Lowest level of a quantum-well structure with 100 meV barriers

In this cross-section the outer rectangles reach to infinity. The inner columns are 8, 8 and 4 nm wide, and the inner rows, from the top, 8, 3 and 8 nm high.

  1    2   [3]   4    5
  6   [7]  [8]  [9]  10
 11   12   13  [14]  15
 16   17  [18] [19]  20
 21   22  [23]  24   25

Brackets mark the well material, with V = 0 and effective mass m = 0.35. Elsewhere V = 100 meV and m = 0.4. Bound the lowest level E of −∇·c∇ + V in the plane, where c = (38.1/m) meV·nm², and its binding energy below the continuum of the quantum wells. Then bound the probabilities of some well-occupied rectangles.

Bounds, including those on the binding energy and probabilities, are rounded outwards (lower ones down, upper ones up). Gaps, binding energies and the probabilities' ranges come from the printed bounds.

In meV and nm, c = 108.9 in the well and 95.25 outside. Motion along any one column or row costs at least that line's one-dimensional lowest level ε.

line | well widths | ε ≥
column 1, 6, 11, 16, 21 | no well | 100
column 2, 7, 12, 17, 22 | 8 nm | 10.2
column 3, 8, 13, 18, 23 | unbounded and unbounded | 0
column 4, 9, 14, 19, 24 | 19 nm | 2.3
column 5, 10, 15, 20, 25 | no well | 100
row 1, 2, 3, 4, 5 | 8 nm | 10.2
row 6, 7, 8, 9, 10 | 20 nm | 2.1
row 11, 12, 13, 14, 15 | 4 nm | 26.9
row 16, 17, 18, 19, 20 | 12 nm | 5.2
row 21, 22, 23, 24, 25 | 8 nm | 10.2

The outermost lines put the continuum's edge between 10.2071 and 10.2072. With ε as the potential along the other axis, and the smaller c throughout, the adiabatic bound is E ≥ 3.8 by columns and 6.7 by rows. Hard walls around an 8 nm strip give E ≤ 108.9×π²/64 ≤ 16.8, too high to show binding.

Hersch's method gives each shared border its own number p, and adds p∫ψ² over that border to the energy on one side and −p∫ψ² on the other, which changes nothing in total. Each rectangle then separates into intervals with these Robin coefficients at their ends (c∂ψ/∂n + pψ = 0), and E is at least the lowest rectangle's level. The table gives each interval's two coefficients and its ground state, with rounded constants and coordinates measured within the rectangle, and adds up the exact levels, each rounded down.

rectangle | x ends: ground state | y ends: ground state | level ≥
1 | (open, −2): exp(0.0210x) | (−92, open): exp(−0.966y) | 100 − 0.1 − 88.9 = 11.0
2 | (2, −76): cosh(0.798x + 0.026) | (−54, open): exp(−0.567y) | 100 − 60.7 − 30.7 = 8.6
3 | (76, 86): sin(0.297(8−x) + 0.36) | (−12, open): exp(−0.110y) | 9.6 − 1.4 = 8.2
4 | (−86, 50): cosh(0.903(4−x) + 0.66) | (−36, open): exp(−0.378y) | 100 − 77.8 − 13.7 = 8.5
5 | (−50, open): exp(−0.525x) | (−78, open): exp(−0.819y) | 100 − 26.3 − 63.9 = 9.8
6 | (open, −96): exp(1.01x) | (54, 92): sin(0.296(8−y) + 0.30) | 100 − 96.8 + 8.3 = 11.5
7 | (96, −14): sinh(0.0807x + 0.092) | (94, 54): sin(0.287y + 0.32) | −0.8 + 8.9 = 8.1
8 | (14, 16): cos(0.170x − 0.65) | (86, 12): sin(0.220y + 0.27) | 3.1 + 5.2 = 8.3
9 | (−16, 96): sin(0.164(4−x) + 0.18) | (28, 36): cos(0.227y − 0.85) | 2.9 + 5.6 = 8.5
10 | (−96, open): exp(−1.01x) | (16, 78): sin(0.238(8−y) + 0.28) | 100 − 96.8 + 5.3 = 8.5
11 | (open, −76): exp(0.798x) | (92, −54): sinh(0.556y + 0.66) | 100 − 60.7 − 29.5 = 9.8
12 | (76, 12): sin(0.226x + 0.28) | (16, −94): cosh(0.991y + 0.17) | 100 + 4.8 − 93.5 = 11.3
13 | (−12, −28): cosh(0.305x − 0.44) | (−44, −86): cosh(0.924y − 0.55) | 100 − 8.9 − 81.4 = 9.7
14 | (28, 92): sin(0.417(4−x) + 0.46) | (10, −28): cosh(0.306y + 0.31) | 18.8 − 10.2 = 8.6
15 | (−92, open): exp(−0.966x) | (20, −16): sinh(0.143y + 0.83) | 100 − 88.9 − 2.0 = 9.1
16 | (open, 0): 1 | (0, −92): cosh(0.966y) | 100 − 88.9 = 11.1
17 | (0, −90): cosh(0.945x) | (2, −16): cosh(0.183y + 0.12) | 100 − 85.1 − 3.2 = 11.7
18 | (90, 4): sin(0.192x + 0.23) | (12, 44): sin(0.201(8−y) + 0.46) | 3.9 + 4.4 = 8.3
19 | (−4, 90): sin(0.279(4−x) + 0.33) | (44, −10): sin(0.0323y + 0.080) | 8.4 + 0.1 = 8.5
20 | (−90, open): exp(−0.945x) | (80, −20): sinh(0.200y + 0.24) | 100 − 85.1 − 3.8 = 11.1
21 | (open, −92): exp(0.966x) | (open, 0): 1 | 100 − 88.9 = 11.1
22 | (92, −92): exp(0.966x) | (open, −2): exp(0.0210y) | 100 − 88.9 − 0.1 = 11.0
23 | (92, 82): sin(0.302x + 0.34) | (open, −12): exp(0.110y) | 9.9 − 1.4 = 8.5
24 | (−82, 48): cosh(0.861(4−x) + 0.67) | (open, −44): exp(0.462y) | 100 − 70.7 − 20.4 = 8.9
25 | (−48, open): exp(−0.504x) | (open, −80): exp(0.840y) | 100 − 24.2 − 67.2 = 8.6

Hence E ≥ 8.1, set by rectangle 7. Subdividing tightens this. Each row below uses the optimal p on its grid for the lower bound, and Rayleigh–Ritz with piecewise biquadratic functions for the upper one. Those end in exponential tails.

parts per inner side | per open side | numbers p | lower | upper | gap/binding | time
1 | 1 | 40 | 8.397 | 9.470 | 78% | 8 ms
2 | 2 | 180 | 8.658 | 8.908 | 18% | 30 ms
4 | 4 | 760 | 8.776 | 8.846 | 5.1% | 0.1 s
8 | 8 | 3120 | 8.820 | 8.839 | 1.4% | 0.6 s
16 | 17 | 13284 | 8.8330 | 8.8377 | 0.34% | 4.5 s

It binds by 1.3694 to 1.3742 meV (the table divides by the first), where the adiabatic bound allows 3.6 and the certificate 2.2.

Add a potential ±v where the ground state has probability P. As a trial state it gives E(±v) ≤ E ± vP, so with E ≤ 8.8377, Hersch's lower bounds on E(+v) and E(−v) confine P.

place | v | E(+v) ≥ | E(−v) ≥ | proved range of P | best trial state
8 | 0.5 | 9.0571 | 8.5721 | 43.8% to 53.2% | 48.6%
3 | 0.5 | 8.9638 | 8.6578 | 25.2% to 36.0% | 30.5%
7 | 1 | 8.9272 | 8.6946 | 8.9% to 14.4% | 11.5%
9 | 2 | 8.9336 | 8.6842 | 4.7% to 7.7% | 6.2%
the barrier | 5 | 8.9087 | 8.7260 | 1.4% to 2.3% | 1.8%